One electron on the bare nuclei of C₃H₇BO₂ (SMILES C=CCB(O)O)

The 13 nuclei of C₃H₇BO₂ are fixed by this idealized Z-matrix, in bohr and degrees:
C1
C2 C1 2.55
C3 C2 2.85 C1 122
B4 C3 3 C2 111 C1 −80
O5 B4 2.75 C3 120 C2 −115
O6 B4 2.75 C3 120 C2 65
H7 C1 2.05 C2 121 C3 0
H8 C1 2.05 C2 120 C3 180
H9 C2 2.05 C1 119 H7 180
H10 C3 2.1 C2 111 C1 45
H11 C3 2.1 C2 109 C1 160
H12 O5 1.85 B4 105 C3 90
H13 O6 1.85 B4 105 C3 −90
One nonrelativistic electron in ℝ³ has H = −½Δ − Σ Zᵢ/rᵢ in atomic units. We enclose the deepest levels of this ion, C₃H₇BO₂⁴⁵⁺.

Bounds are rounded outwards (lower ones down, upper ones up). Percentages come from the printed numbers.

Near a nucleus Z, the other 12 attract by Φ + U₁ + U₂ + …, where the multipole Uₗ has the angular mean square (Mₗrˡ)²/(2l+1), so M₁ is the field. Its 1s level should be near e = −Z²/2 − Φ. Distances are shown rounded, but all sums use them unrounded.
C1: Φ = 6/2.55 + 6/4.73 + 5/6.19 + 8/8.64 + 8/6.32 + 2×1/2.05 + 1/3.97 + 1/5.20 + 1/6.37 + 1/8.70 + 1/5.91 ≈ 8.485, so e ≈ −26.485. The fields, 0.92 from C2, 0.27 from C3, 0.24 from H7, 0.24 from H8 and 8 more, combine to M₁ = 1.36; M₂ = 0.427 and M₃ = 0.208.
C2: Φ = 6/2.55 + 6/2.85 + 5/4.82 + 8/6.87 + 8/6.04 + 1/4.01 + 1/3.99 + 1/2.05 + 1/4.10 + 1/4.05 + 1/6.89 + 1/5.91 ≈ 9.776, so e ≈ −27.776. The fields, 0.92 from C1, 0.74 from C3, 0.24 from H9, 0.22 from O6 and 8 more, combine to M₁ = 1.06; M₂ = 0.448 and M₃ = 0.240.
C3: Φ = 6/4.73 + 6/2.85 + 5/3 + 2×8/4.98 + 1/5.16 + 1/6.59 + 1/4.24 + 2×1/2.1 + 2×1/5.68 ≈ 10.139, so e ≈ −28.139. The fields, 0.74 from C2, 0.56 from B4, 0.32 from O5, 0.32 from O6 and 8 more, combine to M₁ = 1.04; M₂ = 0.211 and M₃ = 0.207.
B4: Φ = 6/6.19 + 6/4.82 + 6/3 + 2×8/2.75 + 1/6.23 + 1/7.99 + 1/6.08 + 1/4.25 + 1/4.18 + 2×1/3.69 ≈ 11.499, so e ≈ −23.999. The fields, 1.1 from O5, 1.1 from O6, 0.67 from C3, 0.26 from C2 and 8 more, combine to M₁ = 0.324; M₂ = 0.538 and M₃ = 0.292.
O5: Φ = 6/8.64 + 6/6.87 + 6/4.98 + 5/2.75 + 8/4.76 + 1/8.92 + 1/10.3 + 1/7.53 + 1/6.38 + 1/5.08 + 1/1.85 + 1/5.48 ≈ 7.689, so e ≈ −39.689. The fields, 0.66 from B4, 0.35 from O6, 0.29 from H12, 0.24 from C3 and 8 more, combine to M₁ = 1.43; M₂ = 0.297 and M₃ = 0.152.
O6: Φ = 6/6.32 + 6/6.04 + 6/4.98 + 5/2.75 + 8/4.76 + 1/5.69 + 1/7.999 + 1/7.62 + 1/5.60 + 1/6.68 + 1/5.48 + 1/1.85 ≈ 8.128, so e ≈ −40.128. The fields, 0.66 from B4, 0.35 from O5, 0.29 from H13, 0.24 from C3 and 8 more, combine to M₁ = 1.42; M₂ = 0.266 and M₃ = 0.148.

Cutting space into disjoint balls and their exterior, with Neumann conditions, lowers every level. For a nucleus alone in a ball of radius d, the slopes of hydrogen's regular s and p solutions at Zd give floors, in units of Z²: O (d = 1.1) has its first two levels above −0.501×64 and −0.151×64; C (d = 0.9) has its first two levels above −0.504×36 and −0.183×36; B (d = 0.9) has its first two levels above −0.514×25 and −0.198×25; H (d = 0.6) has no level under −2.557. In B4's ball the others attract by at most Σ Z/(distance − 0.9) ≈ 6/5.29 + 6/3.92 + 6/2.1 + 2×8/1.85 + 1/5.33 + 1/7.09 + 1/5.18 + 1/3.35 + 1/3.28 + 2×1/2.79, which rounds up to 16.1. The exterior's potential is harmonic, so it is lowest on some ball's surface. For each ball, here are that attraction, the floors under its first two levels, and the floor under the potential on its surface.
ball | others | first | second | surface
C1 | 11.5 | −29.7 | −18.1 | −18.2
C2 | 13.4 | −31.6 | −20.0 | −20.1
C3 | 13.8 | −32.0 | −20.4 | −20.5
B4 | 16.1 | −29.0 | −21.1 | −21.7
O5 | 11.0 | −43.1 | −20.7 | −18.3
O6 | 11.7 | −43.8 | −21.4 | −19.0
H13 (the worst H) | 14.2 | −16.8 | – | −15.9
So at most 6 levels lie under ρ = −21.7, set by B4's surface, and the ground energy is at least −43.8, against −1058 for the united atom.

With that count, Temple's lower bound lies about σ²/(−21.7 − e) under the energy of a trial function with variance σ². A plain 1s has σ² ≈ M₁²/Z² + 9M₂²/2Z⁴ + 45M₃²/Z⁶. The factor 1 + Σ Uₗ(1/(lZ²) + r/((l+1)Z)), over l ≤ L, cancels those multipoles and gains about 9M₁²/4Z⁴ + 15M₂²/2Z⁶ + 525M₃²/8Z⁸.
C1: σ² ≈ 1.36²/36 + 0.427²/288 + 0.208²/1037 ≈ 0.052, and with every remainder bounded it is at most 0.053, costing 0.053/4.79 = 0.011. Polarizing gains 0.0032 + 2.9×10⁻⁵ + 1.7×10⁻⁶, and leaves σ² ≤ 0.0011, 0.00017, 0.00012 for L = 1, 2, 3.
C2: σ² ≈ 1.06²/36 + 0.448²/288 + 0.240²/1037 ≈ 0.032, and with every remainder bounded it is at most 0.033, costing 0.033/6.08 = 0.0054. Polarizing gains 0.0020 + 3.2×10⁻⁵ + 2.3×10⁻⁶, and leaves σ² ≤ 0.00084, 0.00012, 4.1×10⁻⁵ for L = 1, 2, 3.
C3: σ² ≈ 1.04²/36 + 0.211²/288 + 0.207²/1037 ≈ 0.030, and with every remainder bounded it is at most 0.031, costing 0.031/6.44 = 0.0048. Polarizing gains 0.0019 + 7.2×10⁻⁶ + 1.7×10⁻⁶, and leaves σ² ≤ 0.00025, 8.8×10⁻⁵, 3.6×10⁻⁵ for L = 1, 2, 3.
B4: σ² ≈ 0.324²/25 + 0.538²/139 + 0.292²/347 ≈ 0.0065, and with every remainder bounded it is at most 0.0069, costing 0.0069/2.30 = 0.0030. Polarizing gains 0.00038 + 0.00014 + 1.4×10⁻⁵, and leaves σ² ≤ 0.0025, 0.00036, 5.2×10⁻⁵ for L = 1, 2, 3.
O5: σ² ≈ 1.43²/64 + 0.297²/910 + 0.152²/5825 ≈ 0.032, and with every remainder bounded it is at most 0.033, costing 0.033/18.0 = 0.0018. Polarizing gains 0.0011 + 2.5×10⁻⁶ + 9.0×10⁻⁸, and leaves σ² ≤ 0.00015, 1.6×10⁻⁵, 1.1×10⁻⁵ for L = 1, 2, 3.
O6: σ² ≈ 1.42²/64 + 0.266²/910 + 0.148²/5825 ≈ 0.032, and with every remainder bounded it is at most 0.032, costing 0.032/18.4 = 0.0017. Polarizing gains 0.0011 + 2.0×10⁻⁶ + 8.6×10⁻⁸, and leaves σ² ≤ 0.00012, 1.5×10⁻⁵, 9.9×10⁻⁶ for L = 1, 2, 3.

Lehmann's method treats the 6 functions together: if (H−λ)(H−ρ) is negative on the span of m of them, m levels lie between λ and ρ. Terms between sites are bounded by Cauchy–Schwarz. This and Ritz's upper bounds take 0.9 s of interval arithmetic. The table has each level's enclosure without polarization, its widths before rounding as L grows, and the best enclosure.
level | near | L=0 | widths at L=1, 2, 3 | best | width/Φ
1 | O6 | [−40.1302, −40.1284] | 6×10⁻⁶, 7×10⁻⁷, 5×10⁻⁷ | [−40.1295371, −40.1295366] | 6×10⁻⁶%
2 | O5 | [−39.6904, −39.6885] | 8×10⁻⁶, 8×10⁻⁷, 5×10⁻⁷ | [−39.6897180, −39.6897174] | 8×10⁻⁶%
3 | C3 | [−28.1442, −28.1394] | 4×10⁻⁵, 1×10⁻⁵, 6×10⁻⁶ | [−28.141298, −28.141291] | 7×10⁻⁵%
4 | C2 | [−27.7808, −27.7755] | 0.0001, 2×10⁻⁵, 7×10⁻⁶ | [−27.777489, −27.777481] | 8×10⁻⁵%
5 | C1 | [−26.496, −26.484] | 0.0002, 3×10⁻⁵, 2×10⁻⁵ | [−26.48790, −26.48787] | 0.0004%
6 | B4 | [−24.0019, −23.9988] | 0.001, 0.0002, 2×10⁻⁵ | [−23.99939, −23.99936] | 0.0003%

The O levels spread over at least 0.439, from O6 up to O5. The C levels spread over at least 1.65, from C3 up to C1. To more digits C1's e is in [−26.4846189, −26.4846188], so level 5 lies between 0.00325 and 0.00329 below it. The balls' −43.8 was 9.1% too low.